Quantum free energy of a quartic double well at T = 1/4

With ħ and Boltzmann's constant 1, H = p²/2 + V on the whole line, and V = (1/2)x⁴ − 2x². Bound F = −T ln Z, where Z = tr e^(−H/T).

Bounds are rounded outwards (lower ones down, upper ones up), and the gaps between them come from the printed numbers, unless stated otherwise.

Take a Gaussian state centred at 29/25 with variances 11/50 in x and 25/22 in p. By Wick, ⟨x⁴⟩ ≈ 3.7320 and ⟨x²⟩ ≈ 1.5656, so ⟨H⟩ ≈ 0.5682 + 1.8660 − 3.1312 ≈ −0.6970. The variances' product is (n + ½)² = 1/4, and that Bose occupation n gives the entropy S = (n + 1)ln(n + 1) − n ln n = 0. Any state has ⟨H⟩ − TS ≥ F (Gibbs–Bogoliubov), so F ≤ −0.6970.

Oscillator states |n⟩ of frequency 7/3 about 7/6 have ⟨H⟩ ≈ 0.13776n² + 2.1973n − 0.69727, whose lowest values are −0.697, 1.638, 4.248, 7.134, 10.296. By Peierls's inequality their Boltzmann factors sum to at most Z, so all those with n ≤ 39 together give F ≤ −0.6972.

From below, V = (1/12)x² − 625/288 + P with P = (1/2)(x² − 25/12)² ≥ 0. Dropping P lowers every level, and leaves a harmonic well with floor −625/288 and ω² = 1/6. The floor plus T ln(2 sinh(ω/2T)), about −2.17014 + 0.14979, gives F ≥ −2.0204.

Golden–Thompson, tr e^(A+B) ≤ tr e^A e^B, puts F above its classical value: Z ≤ √(T/2π) ∫e^(−V/T). The first factor is 0.19947, and interval arithmetic puts the integral at most 2717, so F ≥ −1.5738. Keeping ω²x²/2 with the kinetic energy, for ω = 1/3, Mehler's kernel gives Z ≤ √(ω/(2π sinh(ω/T))) ∫exp((κx² − V)/T) with κ = ω²/2 − Tω tanh(ω/2T) ≈ 0.006990. The first factor is 0.17337, and with κ unrounded the integral is at most 2867.1, so F ≥ −1.5522.

Jensen's inequality for paths about their centroid (Feynman–Hibbs) smears V with variance 1/(12T) = 1/3 into (1/2)x⁴ − x² − 1/2. The same formula then bounds Z from below, with an integral of at least 77.03, so F ≤ −0.6830. Binding paths to their centroid with frequency ω = 7/3 (Feynman–Kleinert) cuts the variance to v = (T/ω²)(u coth u − 1) ≈ 0.1684, where u = ω/2T, and adds T ln(sinh u/u) − ω²v/2 ≈ 0.1498. The potential is then about 0.5x⁴ − 1.495x² − 0.1445. Unrounded, it gives an integral of at least 169.039, so F ≤ −0.8795.

Another split, picked for its gap in a larger basis, is V = x² − 9/2 + P with P = (1/2)(x² − 3)². Now keep P, and let Π project on the harmonic well's lowest states. The levels of ΠHΠ bound F from above. Replacing P by the smaller PΠ(ΠPΠ)⁻¹ΠP (Bazley–Fox) bounds it from below, and changes only finitely many harmonic levels, so the rest sum exactly. Gaps are relative to the estimated mean energy above V's minimum, Δ ≈ 1.21.
states | F ≥ | F ≤ | gap/Δ | time
2 | −1.467 | −0.318 | 95% | <0.01 s
4 | −0.974 | −0.878 | 7.9% | <0.01 s
6 | −0.952 | −0.898 | 4.5% | <0.01 s
8 | −0.943 | −0.931 | 0.99% | <0.01 s
12 | −0.9390 | −0.9379 | 0.091% | <0.01 s
16 | −0.938818 | −0.938776 | 0.0035% | <0.01 s
24 | −0.9388046 | −0.9388041 | 4.1×10⁻⁵% | <0.01 s
With 12 states the first levels lie in [−0.856, −0.854], [−0.6241, −0.6235], [0.968, 0.976], [2.30, 2.32], [4.03, 4.09]. With the first split, 12 states would leave an unrounded gap of 19% of Δ.

These are the bounds on F over a range of temperatures, with each simple method's parameters chosen anew.
T | harmonic: F ≥ | classical: F ≥ | Mehler: F ≥ | 24 states | Gaussian: F ≤ | Peierls: F ≤ | Hibbs: F ≤ | Kleinert: F ≤
1 | −2.858 | −1.772 | −1.749 | [−1.552, −1.551] | −0.982 | −1.181 | −1.532 | −1.541
1/2 | −2.239 | −1.514 | −1.491 | [−1.108, −1.107] | −0.701 | −0.737 | −1.024 | −1.078
1/4 | −2.021 | −1.574 | −1.553 | [−0.939, −0.938] | −0.697 | −0.697 | −0.683 | −0.879
1/8 | −1.954 | −1.699 | −1.675 | [−0.874, −0.873] | −0.697 | −0.697 | −0.452 | −0.785
1/16 | −1.940 | −1.806 | −1.778 | [−0.857, −0.856] | −0.697 | −0.697 | 0.217 | −0.741